Two electrons in a hard sphere of radius 4

In atomic units two electrons have H = −½∇₁² − ½∇₂² + 1/r₁₂, in the continuum ball r < 4, with ψ = 0 at its wall. Enclose E, the second ³S level.

Bounds are rounded outwards (lower ones, floors and orbital energies down, and upper ones and Ritz values up). Gaps and differences come from the printed numbers.

Inside the ball 1/r₁₂ ≥ 0.125, which leaves independent electrons. Their orbitals, bounded by local energies and named as in hydrogen, put floors under the first levels. The last column is an estimate from above, from the largest basis below.
level | orbitals | their energies | floor | Ritz value
1 | 1s 2s | 0.3084, 1.2337 | 1.6671 | 1.9032
2 | 2p 3p | 0.6309, 1.8649 | 2.6208 | 2.8788
3 | 1s 3s | 0.3084, 2.7758 | 3.2092 | 3.4848
4 | 3d 4d | 1.0380, 2.5849 | 3.7479 | 4.0025
Given a floor ρ under level 3, Temple's inequality is E ≥ ⟨H⟩ − variance/(ρ − ⟨H⟩) for ⟨H⟩ < ρ. Lehmann's method optimizes it, and can use any later floor that exceeds the previous level's Ritz value, as at levels 3 and 4.

Let x₁, x₂ and x₁₂ be the distances in units of the radius. Trial functions are (1 − x₁)(1 − x₂) times a polynomial Q in them.

All Q up to a given degree, with gaps relative to ⟨1/r₁₂⟩ ≈ 0.372:
degree | functions | level whose floor is used | Lehmann lower | Ritz upper | relative gap | seconds, given the integrals
2 | 3 | – | no bound | 3.2291 | – | 0.003
3 | 7 | 3 | 1.8 | 3.02 | 3.3 | 0.005
4 | 13 | 4 | 2.74 | 2.902 | 0.44 | 0.009
5 | 22 | 4 | 2.824 | 2.8816 | 0.15 | 0.009
7 | 50 | 4 | 2.87825 | 2.878800 | 0.0015 | 0.01
9 | 95 | 4 | 2.8787736 | 2.87877731 | 1.0e-5 | 0.02
11 | 161 | 4 | 2.878777192 | 2.878777215 | 6.2e-8 | 0.03
The first of these printed bounds to beat the floor 2.6208 is at degree 4.

At degree 5, keeping only some powers of x₁₂, with the best Ritz value standing for E:
powers | functions | Lehmann | Ritz | E − Lehmann | Ritz − E
0 only | 9 | no bound | 3.5059 | – | 0.63
0, 2, 4 | 14 | 2.77 | 2.891 | 0.11 | 0.012
0, 1 | 15 | 2.62 | 2.969 | 0.26 | 0.090

The best function's kinetic energy is 2.506 (uncertified). As the radius varies:
radius | lower | upper
2.4 | 7.578350 | 7.578351
3.2 | 4.381086 | 4.381087
4 | 2.878777 | 2.878778
4.8 | 2.050613 | 2.050614